Raising a lower bound a few operators at a time: one C–H σ bond and one unpaired electron of CH₃CH₂···H···BeH with H1 1.09 Å from C2 and 2.57 Å from Be, with one electron removed

The reacting complex CH₃CH₂···H···BeH, with H1 1.09 Å from C2 and 2.57 Å from Be, in a straight line. We keep 3 electrons in 3 localized ROHF/6-31G orbitals of the doublet, and freeze the other 20. Filled in the mean field: 1 = σ(H1–C2). Half filled: 2 = sp(Be). Empty: 3 = σ*(H1–C2).

Let a_p and b_p remove an up and a down electron from orbital p, and E_pq = a_p†a_q + b_p†b_q. Then H = Σ h_pq E_pq + ½ Σ (pq|rs) (E_pq E_rs − δ_qr E_ps) is defined by these rounded integrals, with h_pq = h_qp and (pq|rs) = (qp|rs) = (rs|pq). Any others are set to zero. That can drop small repulsion integrals, apart from their mean field, which we add to h. With that and the rounding, this H is only a model of the active space. Energies are in millihartree.
h11 = −1551, h22 = −766, h33 = −637, h12 = 24, h13 = −61, h23 = −71
(11|11) = 676, (11|22) = 238, (11|33) = 636, (22|22) = 413, (22|33) = 247, (33|33) = 646
(12|12) = 11, (13|13) = 159, (23|23) = 14
(11|12) = −46, (11|13) = 21, (11|23) = 45, (22|12) = 22, (22|13) = 36, (22|23) = −30, (33|12) = −38, (33|13) = 33, (33|23) = 44
(12|13) = 20, (12|23) = −8, (13|23) = −15

Here we take one electron away, and keep the same orbitals and geometry.

E₀ is the lowest energy of this finite-basis H for 2 electrons with total spin 0. ⟨H⟩ is linear in the moments γ_pq = ⟨E_pq⟩ and Γ(pq|rs) = ⟨E_pq E_rs⟩ − δ_qr γ_ps, the spin-free one- and two-electron reduced density matrices (RDMs). As H is real, we can take the state to be real, with γ_pq = γ_qp and Γ(pq|rs) = Γ(rs|pq) = Γ(qp|sr). Minimizing ⟨H⟩ over all values of the moments that meet a chosen set of necessary conditions is a semidefinite program, and gives a lower bound (the variational 2-RDM method, or bootstrap).

Our operators are the excitations E_pq, the triplet excitations M_pq = √6 b_p†a_q, the singlet pairs S_pq = b_q a_p + b_p a_q, the triplet pairs T_pq = √6 a_q a_p, the hole pairs S† and T†, and c_p = √2 a_p and c†. The square roots only clear fractions. Averaging a state over all directions of its spin leaves γ and Γ unchanged, so we always do so, for trial states too. Then γ and Γ determine the averages of our operators' products. Normal ordering gives
⟨E_pq†E_rs⟩ = δ_pr γ_qs + Γ(qp|rs)
⟨M_pq†M_rs⟩ = 3δ_pr γ_qs − Γ(qp|rs) − 2Γ(qs|rp)
⟨S_pq†S_rs⟩ = Γ(pr|qs) + Γ(ps|qr)
For holes, add 2δ_pq w_rs + 2δ_rs w_pq − δ_ps w_rq − δ_rq w_ps to each Γ(pq|rs), where w = δ − γ.

The N-representability conditions that we impose are:
- Sum rules, two for the number of electrons and one for the total spin: R = Σ γ_pp − 2, R_pq = Σ_r Γ(pq|rr) − γ_pq and V_pq = Σ_r Γ(pr|rq) − γ_pq are zero.
- Box bounds: 0 ≤ γ_pp ≤ 2, 0 ≤ Γ(pp|qq) ≤ 4, and any other γ is within ±1 and Γ within ±2.
- ⟨A†A⟩ ≥ 0 for each single operator A above.
- The square O†O has ⟨O†O⟩ ≥ 0 for every real combination O of the operators in a chosen basis, so that their moment matrix ⟨A†B⟩ is positive semidefinite. It has a block for each type of operator, and the constant 1 counts as type E. Complete blocks give the P (S, T), Q (S†, T†) and G (E, M) conditions. With only two electrons, P alone would already be exact.

This H is small enough to diagonalize, so we do that first. To make a trial state, we take the main kets of the exact lowest state, and optimize and round their amplitudes. This trial state, which we don't normalize, gives an upper bound. In its kets, pq creates the singlet pair a_p†b_q† + a_q†b_p†, and pp creates a_p†b_p†.
ψ = 200|11⟩ − 17|33⟩ + 11|12⟩ + 7|13⟩ − 3|22⟩ − 3|23⟩
Its energy is U ≈ −2445.708, and its correlation energy, counted from the determinant of its most occupied natural orbitals, is 14.6. The orbitals hold 1.98, 0.01 and 0.02 electrons, each rounded separately. By the gap we mean U minus the lower bound, and by a gain or loss a rise or fall of the lower bound. We also solve with complete blocks beforehand, and use that bound and E₀ to judge our progress and decide when to stop.

We start with an empty basis. The bound is then −3858.

At each step we look for single operators or small groups that would rule out the current minimizer, and shortlist them, mainly by cheap estimates that use ψ. We try each candidate by solving again, and keep the one that raises the bound most per operator. Those that we show or work through are picked afterwards: the winner, and a sample that favours large gains and violations. Choices are made before rounding, and ties or very near ties are broken arbitrarily. Gains, losses and computed bounds follow from the rounded gaps, so a very small gain or loss shows as zero. Moments, matrix entries, weights and other diagnostics are each rounded from unrounded values, so they can disagree in the last digits, or show as zero when small. Numbers are computed in floating point unless they are called proved. Proved bounds are rounded outwards, and the windows between them come from the printed numbers, as do percentages. By the minimizer we mean the optimal moments, taken near their analytic centre if they aren't unique.

The dual solution is a certificate: it writes ⟨H⟩ as the bound plus nonnegative terms, such as weighted squares. A term's slack is its value in ψ, so the slacks add up to the gap and show where the bound, or ψ, falls short. In a tight certificate, an operator's square can therefore have a large weight only if the operator nearly annihilates ψ. A certificate's split into squares isn't unique, so squares that we quote in different places can come from different splits.

Step 1. The gap is 1412. We try 22 candidates, and show 14.
Terms with most slack, taking at most one from each block: 148(2 − Γ(22|23)) has 296; 159(2 + Γ(13|13)) has 291.
(a) The minimizer has Γ(22|23) = 2 (0.00 in ψ; coefficient −60 in ⟨H⟩, counting every term with this moment), γ22 = 0, Γ(22|22) = 0 and Γ(23|32) = 0. For O = E22 − E32,
⟨O†O⟩ = [γ22 + Γ(22|22)] + [γ22 + Γ(23|32)] − 2Γ(22|23) = 0.00 + 0.00 − 4.00 = −4.00, against 0.01 in ψ.
Adding E22 and E32 would constrain Γ(22|23), whose box-bound term has slack 296. They gain 338.
(b) The minimizer has Γ(13|13) = −2 (−0.17 in ψ; coefficient 159 in ⟨H⟩), Γ(11|11) = 2 and Γ(33|33) = 0. For O = S33 + 0.6 S11,
⟨O†O⟩ = 2Γ(33|33) + 0.72Γ(11|11) + 2.4Γ(13|13) = 0.00 + 1.44 − 4.80 = −3.36, against 1.0 in ψ.
Adding S11 and S33 would constrain Γ(13|13), whose box-bound term has slack 291. They gain 304.
(c) The minimizer has Γ(12|22) = −2 (0.00 in ψ; coefficient 44 in ⟨H⟩), γ12 = 1 (0.11 in ψ; coefficient 48 in ⟨H⟩), γ11 = 2, Γ(11|22) = 0 and Γ(12|21) = 0. For O = M22 − 0.7 M21,
⟨O†O⟩ = [3γ22 − 3Γ(22|22)] + 0.49[3γ11 − 2Γ(11|22) − Γ(12|21)] − 1.4[3γ12 − 3Γ(12|22)] = 0.00 + 2.94 − 12.60 = −9.66, against 2.5 in ψ.
Adding M21 and M22 would constrain Γ(12|22) and γ12, whose box-bound terms have slack 272 + 39 = 311. They gain 200.
Gains from other candidates: E13 and E31 → 293; M12 and M13 → 126; M12, M13 and M22 → 408; M12, M13 and M33 → 218; M12 and M22 → 272; M13 and M31 → 304; M13 and M33 → 20; M22 and M23 → 148; M22 and M32 → 338; S22 and S23 → 338; S12† and S22† → 200.
We keep E22 and E32.

In tables, O combines the new operators, and perhaps some already in the basis, so that its square has a negative average at the minimizer.

Step 2. The gap is 1074. We try 22 candidates, and show 8.
The off-diagonal moments that lower the minimizer's energy most, relative to ψ, are Γ(13|13) = −2 (−0.17 in ψ; coefficient 159 in ⟨H⟩), Γ(12|33) = 2 (0.00 in ψ; coefficient −76 in ⟨H⟩), γ23 = 1 (0.01 in ψ; coefficient −142 in ⟨H⟩) and Γ(13|33) = −2 (−0.01 in ψ; coefficient 66 in ⟨H⟩).
The minimizer has Γ(12|32) = 2 (0.00 in ψ; coefficient −16 in ⟨H⟩), γ11 = 2, γ22 = 0, Γ(12|21) = 0 and Γ(23|32) = 0. For O = E32 − 0.6 E21,
⟨O†O⟩ = [γ22 + Γ(23|32)] + 0.36[γ11 + Γ(12|21)] − 1.2Γ(12|32) = 0.00 + 0.72 − 2.40 = −1.68, against 0.72 in ψ.
Adding E21 would constrain Γ(12|22), γ12 and Γ(12|32), whose box-bound terms have slack 272 + 39 + 32 = 343. It gains 125.
Other candidates:
add | O | ⟨O†O⟩ | in ψ | gain
E12 | E12 + E22 | −4.0 | 0.02 | 272
E12, E23 | E12 + 0.8 E22 − 0.8 E23 | −7.7 | 0.02 | 354
E33 | E32 − E33 | −6.0 | 0.02 | 66
M12, M13, M33 | M12 − M13 + M33 | −36 | <0.1 | 176
M12, M22 | M12 − M22 | −12 | <0.1 | 272
M12, M31, M33 | M33 + 0.9 M12 − 0.8 M31 | −30 | 3.4 | 180
S12†, S22† | S12† + 0.7 S22† | −6.4 | 1.7 | 180
We keep E12, which moves an electron from sp(Be) to σ(H1–C2). Since E12 takes an electron from the nearly empty sp(Be), it nearly annihilates ψ, and its square averages to only 0.013 there. The new certificate has E12 in the square of E22 + 0.66 E12 − 0.07 E32, with weight 104, and its cross terms with E12 supply −10 of the coefficient −16 of Γ(12|23) in ⟨H⟩.

Step 3. The gap is 802. We try 22 candidates, and show 14.
(a) The minimizer has Γ(12|32) = 2 (0.00 in ψ; coefficient −16 in ⟨H⟩) and Γ(12|12) = −2 (−0.03 in ψ; coefficient 11 in ⟨H⟩). For A = M21, B = M23 and C = M12,
⟨A†A⟩ = 3γ11 − 2Γ(11|22) − Γ(12|21) = 0
⟨A†B⟩ = 3γ13 − Γ(12|23) − 2Γ(13|22) = 7.24, ⟨B†B⟩ = 3γ33 − 2Γ(22|33) − Γ(23|32) = 0
⟨A†C⟩ = −3Γ(12|12) = 6, ⟨B†C⟩ = −3Γ(12|32) = −6, ⟨C†C⟩ = 3γ22 − 2Γ(11|22) − Γ(12|21) = 0
So O = A − B − 0.9C has ⟨O†O⟩ = −36, against 5.4 in ψ.
Adding M12, M21 and M23 would constrain γ13, Γ(12|32) and Γ(12|12), whose box-bound terms have slack 53 + 32 + 22 = 107. They gain 118.
(b) The minimizer has Γ(13|23) = 2 (−0.01 in ψ; coefficient −30 in ⟨H⟩), Γ(13|32) = 2 (0.00 in ψ; coefficient −30 in ⟨H⟩), Γ(13|13) = −2 (−0.17 in ψ; coefficient 159 in ⟨H⟩), γ11 = 1, γ12 = 1, γ22 = 1, γ33 = 0, Γ(13|31) = 0 and Γ(23|32) = 0. For O = E13 + E31 − E32,
⟨O†O⟩ = [γ33 + Γ(13|31)] + [γ11 + Γ(13|31)] + [γ22 + Γ(23|32)] + 2Γ(13|13) − 2Γ(13|23) − 2[γ12 + Γ(13|32)] = 0.00 + 1.00 + 1.00 − 4.00 − 4.00 − 6.00 = −12.00, against 1.5 in ψ.
Adding E13 and E31 would constrain Γ(13|13), Γ(12|13), Γ(13|23), γ12 and 3 more, whose box-bound terms have slack 291 + 79 + 60 + 39 + 33 = 502. They gain 480, and separately they gain 70 and 121.
(c) The minimizer has Γ(11|11) = 0 (1.97 in ψ) and Γ(33|33) = 0. For O = S11 + S33,
⟨O†O⟩ = 2Γ(11|11) + 2Γ(33|33) + 4Γ(13|13) = 0.00 + 0.00 − 8.00 = −8.00, against 3.3 in ψ.
Adding S11 and S33 would constrain Γ(13|13), whose box-bound term has slack 291. They gain 314.
Gains from other candidates: E13 → 70; E13, E23 and E31 → 662; E23 → 82; E23 and E31 → 256; E31 → 121; E33 → 104; M12 and M13 → 94; M12 and M33 → 31; M13 and M31 → 310; M21, M23 and M32 → 122; S11† and S33† → 248.
We keep E13 and E31. To see why E13 and E31 go together, note that E13|33⟩ = E31|11⟩. These kets have amplitudes −17 and 200 in ψ, so they cancel in E13 + 0.085 E31. Its square averages to 0.0053 in ψ, against 0.019 for E13 alone. The new certificate has E31 in the square of E13 + 0.25 E12 + 0.19 E22 + 0.19 E31 + …, with weight 428, and its cross terms with E31 supply all of the coefficient 159 of Γ(13|13) in ⟨H⟩.

Step 4. The gap is 322. We try 22 candidates, and show 7.
Off the diagonal, the energy is lowered most by Γ(11|12) = 2 (0.11 in ψ; coefficient −92 in ⟨H⟩), γ23 = 1 (0.01 in ψ; coefficient −142 in ⟨H⟩), γ13 = 1 (0.06 in ψ; coefficient −122 in ⟨H⟩) and Γ(11|23) = −0.96 (0.00 in ψ; coefficient 90 in ⟨H⟩).
The minimizer has Γ(11|13) = 2 (0.07 in ψ; coefficient 42 in ⟨H⟩) and Γ(11|12) = 2 (0.11 in ψ; coefficient −92 in ⟨H⟩). For A = E12, B = E13 and C = E11,
⟨A†A⟩ = γ22 + Γ(12|21) = 0.04
⟨A†B⟩ = γ23 + Γ(12|31) = 0.04, ⟨B†B⟩ = γ33 + Γ(13|31) = 0.04
⟨A†C⟩ = γ12 + Γ(11|12) = 3, ⟨B†C⟩ = γ13 + Γ(11|13) = 3, ⟨C†C⟩ = γ11 + Γ(11|11) = 3.87
So O = A + B − 0.9C has ⟨O†O⟩ = −7.5, against 2.6 in ψ.
Adding E11 would constrain γ13, Γ(11|13), Γ(11|12) and γ12, whose box-bound terms have slack 53 + 46 + 16 + 12 = 127. It gains 141.
Other candidates:
add | O | ⟨O†O⟩ | in ψ | gain
E23, E33 | E32 − E33 + 0.8 E23 | −12 | <0.1 | 263
E33 | E32 − E33 | −5.8 | 0.02 | 197
M11, M13 | M11 + M13 | −5.9 | 0.02 | 24
M12, M13, M23 | M12 − 0.8 M13 + 0.8 M23 | −23 | <0.1 | 155
S11†, S12†, S13† | S12† + S13† − 0.9 S11† | −13 | <0.1 | 143
c2, c3 | c2 − c3 | −2.0 | 0.01 | 94
We keep E33, which counts the electrons in σ*(H1–C2).

Step 5. The gap is 124.8. We try 22 candidates, and show 8.
Terms with most slack: the square of E13 − 0.97 E33 + 0.5 E31 + 0.41 E22 + … with weight 118 has 36; 16(2 − Γ(12|32)) has 32; 14(2 + Γ(23|23)) has 28.
Off the diagonal, the energy is lowered most by γ13 = 0.48 (0.06 in ψ; coefficient −122 in ⟨H⟩), Γ(13|13) = −0.45 (−0.17 in ψ; coefficient 159 in ⟨H⟩), Γ(12|32) = 2 (0.00 in ψ; coefficient −16 in ⟨H⟩) and Γ(23|23) = −2 (0.00 in ψ; coefficient 14 in ⟨H⟩).
The minimizer has Γ(23|23) = −2 (0.00 in ψ; coefficient 14 in ⟨H⟩) and Γ(12|32) = 2 (0.00 in ψ; coefficient −16 in ⟨H⟩). For A = M23, B = M12 and C = M32,
⟨A†A⟩ = 3γ33 − 2Γ(22|33) − Γ(23|32) = 0.19
⟨A†B⟩ = −3Γ(12|32) = −6, ⟨B†B⟩ = 3γ22 − 2Γ(11|22) − Γ(12|21) = 0
⟨A†C⟩ = −3Γ(23|23) = 6, ⟨B†C⟩ = −Γ(12|23) − 2Γ(13|22) = 0.01, ⟨C†C⟩ = 3γ22 − 2Γ(22|33) − Γ(23|32) = 0.11
So O = A + 0.7B − 0.7C has ⟨O†O⟩ = −17, against 0.1 in ψ.
Adding M12, M23 and M32 would constrain Γ(12|32) and Γ(23|23), whose box-bound terms have slack 32 + 28 = 60. They gain 59.5.
Other candidates:
add | O | ⟨O†O⟩ | in ψ | gain
E21 | E32 − 0.6 E21 | −1.7 | 0.72 | 54.5
E23 | E23 + E32 | −3.9 | 0.03 | 65.9
M12, M21, M23 | M12 + 0.8 M23 − 0.5 M21 | −15 | 1.3 | 61.8
M12, M23 | M12 + M23 | −12 | 0.1 | 32.0
M23, M32 | M23 − M32 | −12 | 0.1 | 27.3
S11†, S22† | S11† + 0.6 S22† | −3.4 | 1.4 | 19.7
S13†, S22† | S13† − 0.6 S22† | −3.3 | 1.4 | 26.1
We keep E23, which moves an electron from σ*(H1–C2) to sp(Be). Since E23 takes an electron from the nearly empty σ*(H1–C2), it nearly annihilates ψ, and its square averages to only 0.018 there. The new certificate has E23 in the square of E13 − 0.46 E33 + 0.44 E23 − 0.09 E12 + …, with weight 194, and its cross terms with E23 supply all of the coefficient −16 of Γ(12|32) in ⟨H⟩.

Step 6. The gap is 58.9. We try 22 candidates, and show 12.
Terms with most slack: the square of E13 − 0.96 E33 + 0.45 E31 + 0.43 E23 + … with weight 131 has 31; 11(2 + Γ(12|12)) has 22.
(a) The minimizer has Γ(12|12) = −2 (−0.03 in ψ; coefficient 11 in ⟨H⟩), γ11 = 1.93, γ22 = 0.01, Γ(11|11) = 1.87 and Γ(22|22) = 0. For O = S11† + 0.6 S22†,
⟨O†O⟩ = [4 − 4γ11 + 2Γ(11|11)] + 0.36[4 − 4γ22 + 2Γ(22|22)] + 2.4Γ(12|12) = 0.02 + 1.43 − 4.80 = −3.35, against 1.4 in ψ.
Adding S11† and S22† gains 20.0.
(b) The minimizer has Γ(12|21) = 0.01. For O = E12 + 0.6 E21,
⟨O†O⟩ = [γ22 + Γ(12|21)] + 0.36[γ11 + Γ(12|21)] + 1.2Γ(12|12) = 0.02 + 0.70 − 2.40 = −1.68, against 0.69 in ψ.
Adding E21 gains 25.2.
Gains from other candidates: the constant → 23.7; E11 → 23.7; M11 and M13 → 11.4; M12 and M21 → 21.6; M21 and M23 → 4.2; S11 and S13 → 7.3; S11 and S22 → 21.8; S11† and S13† → 12.4; S13† and S33† → 4.2; T12†, T13† and T23† → 3.8.
We keep E21, which moves an electron from σ(H1–C2) to sp(Be).

If a square averages to −v at the minimizer, forcing it up to zero should raise the bound by about kv²/2, where k is its stiffness. A new operator often gains more than that, since it allows other squares too. One extra solve gives the stiffness of every square: 1/k = gᵀ(∇²Φ)⁻¹g, where g is the gradient of that average with respect to the independent moments, and Φ = −μ Σ log det is the interior-point solver's barrier, summed over the blocks and scalar inequalities, at the central path's point with μ = gap/200. These estimates can be a poor guide, so we leave them out at steps where box bounds account for much of the gap, and out of a step's table, or its set of worked examples, if that has an estimate far above the gap.

Step 7. The gap is 33.7. We try 22 candidates, and show 12.
Terms with most slack: the square of E13 + 0.42 E22 − 0.32 E32 + 0.3 E23 + … with weight 271 has 17.
(a) The minimizer has Γ(11|11) = 1.86 (1.97 in ψ), Γ(13|13) = −0.40 (−0.17 in ψ; coefficient 159 in ⟨H⟩), γ11 = 1.930, γ33 = 0.05 and Γ(33|33) = 0. For O = S11† + 0.2 S33†,
⟨O†O⟩ = [4 − 4γ11 + 2Γ(11|11)] + 0.04[4 − 4γ33 + 2Γ(33|33)] + 0.8Γ(13|13) = 0.000 + 0.152 − 0.320 = −0.168, against 0.056 in ψ.
Adding S11† and S33† would give the enlarged matrix the lowest eigenvalue −0.16, whose eigenvector's square has stiffness 610, which suggests a gain of 7.8. They gain 9.2.
(b) The minimizer has γ13 = 0.30 (0.06 in ψ; coefficient −122 in ⟨H⟩) and Γ(13|31) = 0.05. For O = E13 + 0.2 E31 − 0.3,
⟨O†O⟩ = [γ33 + Γ(13|31)] + 0.04[γ11 + Γ(13|31)] + 0.09 + 0.4Γ(13|13) − 0.72γ13 = 0.100 + 0.079 + 0.090 − 0.160 − 0.216 = −0.107, against 0.078 in ψ.
Adding the constant would give eigenvalue −0.16 and stiffness 940, so we expect 12. It gains 22.2.
(c) The minimizer has Γ(11|13) = 0.36 (0.07 in ψ; coefficient 42 in ⟨H⟩). For O = E13 − 0.2 E11 + 0.2 E31,
⟨O†O⟩ = [γ33 + Γ(13|31)] + 0.04[γ11 + Γ(11|11)] + 0.04[γ11 + Γ(13|31)] − 0.4[γ13 + Γ(11|13)] + 0.4Γ(13|13) − 0.08Γ(11|13) = 0.100 + 0.152 + 0.079 − 0.264 − 0.160 − 0.029 = −0.122, against 0.13 in ψ.
Adding E11 would give eigenvalue −0.19 and stiffness 520, so we expect 9.4. It gains 22.2.
Gains from other candidates: M11 and M13 → 8.0; M12 and M23 → 2.3; M13, M21 and M31 → 12.1; M13 and M31 → 11.2; M13 and M33 → 10.8; S11 and S13 → 3.2; S11 and S33 → 12.4; S12 and S33 → 5.5; S13 and S22 → 2.4.
We keep the constant.

Step 8. The gap is 11.47. We try 22 candidates, and show 8.
add | lowest eigenvector of the enlarged matrix | eigenvalue −v | eigenvector's square in ψ | k | kv²/2 | gain
M11, M13 | M13 + 0.2 M11 | −0.0051 | 0.034 | 14000 | 0.18 | 0.43
M12, M13 | 0.7 M12 − 0.7 M13 | −0.0071 | 0.014 | 1200 | 0.03 | 0.03
M12, M22 | 0.9 M12 − 0.4 M22 | −0.0083 | 0.0017 | 4700 | 0.16 | 0.62
M13, M21 | M13 − 0.023 M21 | −0.0032 | 0.043 | 19000 | 0.10 | 0.31
M13, M31 | M13 − 0.2 M31 | −0.14 | 0.028 | 640 | 6.3 | 10.12
S11, S33 | S33 + 0.2 S11 | −0.093 | 0.018 | 1400 | 6.1 | 10.15
S11†, S23† | S11† + 0.05 S23† | −0.0043 | 0.030 | 12000 | 0.11 | 0.32
S11†, S33† | S11† + 0.2 S33† | −0.092 | 0.020 | 1400 | 5.9 | 8.10
We keep S11 and S33. Note that S33|33⟩ = S11|11⟩. These kets have amplitudes −17 and 200 in ψ, so they cancel in S33 + 0.085 S11. Its square averages to 0 in ψ, against 0.028 for S33 alone. The new certificate has S11 in the square of S33 + 0.09 S11, with weight 188, and its cross terms with S11 supply 66 of the coefficient 159 of Γ(13|13) in ⟨H⟩.

Step 9. The gap is 1.318. We try 18 candidates, and show 9.
add | eigenvector | −v | in ψ | k | kv²/2 | gain
M12, M21 | M12 − 0.06 M21 | −0.021 | 0.013 | 1400 | 0.31 | 0.737
M12, M21, M31 | M12 − 0.06 M21 − 0.023 M31 | −0.024 | 0.012 | 1400 | 0.40 | 1.049
M12, M22 | 0.9 M12 − 0.4 M22 | −0.0086 | 0.0018 | 7000 | 0.26 | 0.550
M12, M23 | M12 − 0.2 M23 | −0.0026 | 0.0034 | 9000 | 0.030 | 0.103
M12, M31 | M12 − 0.023 M31 | −0.0031 | 0.0017 | 31000 | 0.15 | 0.220
M12, M32 | M12 − 0.2 M32 | −0.0010 | 0.0015 | 100000 | 0.050 | 0.078
S22 | 0.9 S22 + 0.4 S33 + 0.09 S11 | −0.017 | 0.0067 | 1400 | 0.20 | 0.739
S23 | 0.7 S23 + 0.7 S33 + 0.08 S11 | −0.013 | 0.0002 | 1100 | 0.093 | 0.309
S11†, S22†, S33† | S11† + 0.09 S33† + 0.06 S22† | −0.013 | 0.010 | 3400 | 0.29 | 0.626
We keep S22, which takes a singlet pair from sp(Be). Note that S22|22⟩ = S11|11⟩. These kets have amplitudes −3 and 200 in ψ, so they cancel in S22 + 0.015 S11. Its square averages to 0 in ψ, against 0.00089 for S22 alone. The new certificate has S22 in the square of S22 + 0.018 S11 + …, with weight 163.

Step 10. The gap is 0.579. We try 11 candidates.
Terms with most slack: the square of E13 + 0.32 E22 + 0.25 E12 − 0.22 E32 + … with weight 398 has 0.29; the square of S23 with weight 113 has 0.10.
As a check, we then solve for each operator not yet in block S, with these gains: S12 → 0.073; S13 → 0.076; S23 → 0.430.
The best of these is also the best of our candidates. We keep S23, which takes a singlet pair from sp(Be) and σ*(H1–C2). Note that S23|23⟩ = S11|11⟩. These kets have amplitudes −3 and 200 in ψ, so they cancel in S23 + 0.015 S11. Its square averages to 0 in ψ, against 0.00089 for S23 alone. The new certificate has S23 in the square of S23 − 0.17 S22 + 0.014 S11, with weight 230, and its cross terms with S23 supply 13 of the coefficient 40 of Γ(12|13) in ⟨H⟩.

With 13 operators added, the bound is −2445.857 and the gap is 0.149. We stop here, because little is left to gain in this way.

To judge what completing one block would gain, we can add up kv²/2 over the negative eigenvectors that it would have at the last minimizer:
block | lowest eigenvalue | Σ kv²/2 | gain
E | 0 | 0 | 0.000
M | −0.0093 | 0.17 | 0.140
S | −0.0043 | 0.17 | 0.140
S† | −0.0040 | 0.090 | 0.096
T | 0 | 0 | 0.000
T† | 0.0013 | 0 | 0.000
Completing every block, which gives all of P, Q and G, would leave a gap of 0.009. Adding the T1 and T2 conditions as well, ⟨O†O + OO†⟩ ≥ 0 for every cubic O, would leave 0.009.

To see which of the first 9 choices still matter, we take each out of the final basis in turn:
operators | gain when added | loss if removed now
E22, E32 | 338 | 276.3
E12 | 272 | 85.0
E13, E31 | 480 | 117.8
E33 | 197 | 46.6
E23 | 65.9 | 0.673
E21 | 25.2 | 0.252
1 | 22.2 | 16.29
S11, S33 | 10.15 | 10.98
S22 | 0.739 | 0.860

Call an orbital full if it holds over 1.5 electrons in ψ, empty if under 0.5, and otherwise half-full. This is what the bound loses when a whole class of operators is taken out of the basis, leaving aside the constant and any linear operators:
block | takes electrons from | puts them into | operators | loss
E | empty | full | 2 | 106.7
E | full | empty | 2 | 9.80
E | empty | empty | 4 | 439
S | full, full | – | 1 | 10.89
S | empty, empty | – | 3 | 11.32

For a proof in whole numbers, we take the conditions that we chose, and leave out operators or split blocks wherever that loses little. We then search for whole numbers near their sum-of-squares certificate for 40⟨H⟩, by lattice reduction and simulated annealing. Each Gram matrix Z below is given by its lower triangle. It is positive semidefinite, since in Gaussian elimination every pivot is positive, and so Σ Z_AB ⟨A†B⟩ ≥ 0.

E13: 20706
E12: 228 5433
E32: −587 −1054 2992
E22: 1182 2720 103 1672
1: −1519 −631 160 −394 181
E31: 1854 180 −225 153 −154 178
E23: −375 −298 −506 −318 61 −13 147
E33: 406 311 −632 46 −64 74 91 140
E21: 368 −22 −22 0 −24 33 −1 9 7
Pivots: 20706, 5430, 2773, 99, 0.08, 0.05, 3.3, 0.55, 0.04

S23: 9273
S22: −1662 7733
S33: −19 393 7631
S11: 126 121 663 61
Pivots: 9273, 7435, 7611, 0.02

Sum rules: −48827 R + 17234 R11 − 3680 R12 + 210 R13 − 7714 R22 + 3600 R23 + 8206 R33 − 3836 V11 + 1470 V13 − 1164 V22 + 1078 V23 − 10688 V33
Subtract the averages of all these from 40⟨H⟩. For example, these coefficients of 40⟨H⟩ split as follows:
γ12: 1920 = −1760 (E) + 3680 (sum rules)
γ13: −4880 = −3200 (E) − 1680 (sum rules)
γ23: −5680 = −1002 (E) − 4678 (sum rules)
Γ(11|12): −3680 = −3680 (sum rules)
Γ(11|13): 1680 = 1680 (sum rules)
Γ(12|13): 1600 = 1096 (E) + 504 (S)
Γ(13|13): 6360 = 3708 (E) + 2652 (S)
Γ(13|31): 6360 = 20884 (E) − 14524 (sum rules)
Γ(13|33): 2640 = 960 (E) + 1680 (sum rules)
The remainder is −97835 + 23Γ(22|33), which by the box bounds is at least −97835.
So E₀ ≥ −97835/40. The computed bound was −2445.857, so this shorter proof gives up 0.018.

With the trial state, we have proved −2445.875 ≤ E₀ ≤ −2445.708, a window of 0.167, or 1.1% of ψ's correlation energy. Our earlier diagonalization gave E₀ ≈ −2445.717, so the lower bound is off by 0.158 and the upper by 0.009.